Spin-3/2 Ising model on the cation lattice of the Th₃P₄ structure type, with J₁, h and D

The infinite cation lattice of the Th₃P₄ structure type has sites (1,0,−2), (−2,1,0), (2,3,0), (0,−2,1), (3,0,2), (0,2,3), repeated with periods (4,4,4), (4,−4,4) and (−4,4,4), with metric R² = x² + y² + z². Each site has a doubled spin S = ±1 or ±3, and H = Σ J SᵢSⱼ + Σ D Sᵢ² − Σ h Sᵢ, counting each pair once, with couplings labelled by symmetry class.

class | R² | example | pairs per site
1 | 14 | (−2,1,0) to (0,−2,1) | 4

Bound the ground-state energy per site, E₀, for (J₁, h, D) = (4, 11, 8), (1, 13, 2) and (3, 57, 5).

With spatial averages M = ⟨S⟩, Q = ⟨S²⟩ and C = ⟨SᵢSⱼ⟩, the energy per site is E = 4J₁C₁ − hM + DQ. An inequality that holds in every state of a small cluster can be averaged over all the cluster's symmetry images. That makes it a linear constraint on these moments in any configuration, periodic or not. Below, a, b, c, … are the values on a cluster's sites, in order, and brackets give the classes of their pairs. Each step adds a constraint that the last optimum violates, and minimizes E again. The steps were picked from a wider search, with the final certificate known.

For (4, 11, 8), E = −11M + 8Q + 16C₁. Term by term, E ≥ −169 at the moments (M, Q, C₁) = (3, 1, −9).
On the site a (−2,1,0), ⟨(a−2)²⟩ = 4 − 4M + Q ≥ 1, as the sum is odd, so L₁ = 3 − 4M + Q ≥ 0. It was −8 at the last optimum; now linear programming gives E ≥ −147 at (1, 1, −9).
On (−2,1,0), (0,−2,1) [in class 1], (a+b−1)² ≥ 1 gives L₂ = −2M + Q + C₁ ≥ 0. It was −10; now E ≥ −87 at (−3, 3, −9).
On the sites of L₂, (a+b+1)² ≥ 1 gives L₃ = 2M + Q + C₁ ≥ 0. It was −12; now E ≥ −72 at (0, 9, −9).
On the equilateral triangle a (1,0,−2), b (−2,1,0), c (0,−2,1) [all pairs in class 1], (a+b+c)² ≥ 1 gives L₄ = −1 + 3Q + 6C₁ ≥ 0. It was −28; now E ≥ −23 at (7/3, 9, −13/3).
On the sites of L₄, (a+b+c−2)² ≥ 1 gives L₅ = 1 − 4M + Q + 2C₁ ≥ 0. It was −8; now E ≥ −1 at (1/3, 1, −1/3).
The certificate is E + 1 = (7/4)L₄ + (11/4)L₅, in which no term is negative. From above, a search of periodic cells suggests S = −3 where x ≡ 0 mod 4; S = +3 for 1, 3; otherwise S = +1 (6-site cell). Per cell SᵢSⱼ sums to −72 over 24 pairs, and the moments are (1/3, 19/3, −3), so E₀ = −1.
Relative to the ordering energy (a uniformly random configuration’s energy minus this one’s), 40 + 1 = 41, the gap went 410%, 356%, 210%, 173%, 54%, 0, and dropping one constraint reopens it to 68% (L₄) or 54% (L₅).

For (1, 13, 2), E = −13M + 2Q + 4C₁. With L₁ to L₅, E ≥ −17 at (3, 9, 1).
On the sites of L₂, (a+b−3)² ≥ 1 gives L₆ = 4 − 6M + Q + C₁ ≥ 0. It was −4; now E ≥ −12 at (2, 9, −1).
On the sites of L₂, −3a − 3b + ab ≥ −9 in all 4² states, so L₇ = 9 − 6M + C₁ ≥ 0. It was −4; now E ≥ −19/2 at (3/2, 5, 0).
On the sites of L₄, (a+b+c−4)² ≥ 1 gives L₈ = 5 − 8M + Q + 2C₁ ≥ 0. It was −2; now E ≥ −7 at (1, 1, 1).
The certificate is E + 7 = (3/4)L₅ + (5/4)L₈. Take S = −3 where x ≡ 1 mod 2; otherwise S = +3 (6-site cell). Per cell SᵢSⱼ sums to −72 over 24 pairs, and the moments are (1, 9, −3), so E₀ = −7.
Relative to the ordering energy, 10 + 7 = 17, the gap went 59%, 29%, 15%, 0, and dropping one constraint reopens it to 5.9% (L₅) or 15% (L₈).

For (3, 57, 5), E = −57M + 5Q + 12C₁. With L₁ to L₈, E ≥ −53 at (2, 5, 3).
On the sites of L₄, (a+b+c−6)² ≥ 1 gives L₉ = 35 − 36M + 3Q + 6C₁ ≥ 0. It was −4; now E ≥ −154/3 at (5/3, 19/3, 1).
The certificate is E + 154/3 = 2L₇ + (15/4)L₈ + (5/12)L₉. Take S = −1 where y ≡ 1 mod 2; otherwise S = +3 (6-site cell). Per cell SᵢSⱼ sums to 24 over 24 pairs, which matches the optimum, so E₀ = −154/3.
Relative to the ordering energy, 25 + 154/3 = 229/3, the gap went 2.2%, 0, and dropping one constraint reopens it to 3.5% (L₇), 6.6% (L₈) or 2.2% (L₉). For general couplings the multipliers are 4J₁ − 2D on L₇, (24J₁ − h)/4 on L₈ and (h + 4D − 24J₁)/12 on L₉. Varying h alone, the proof holds for 52 ≤ h ≤ 72. Below 52 the structure is beaten by S = −3 where x ≡ 1 mod 2; otherwise S = +3 (6-site cell), with moments (1, 9, −3).

The searches whose results were kept took 0.1 s.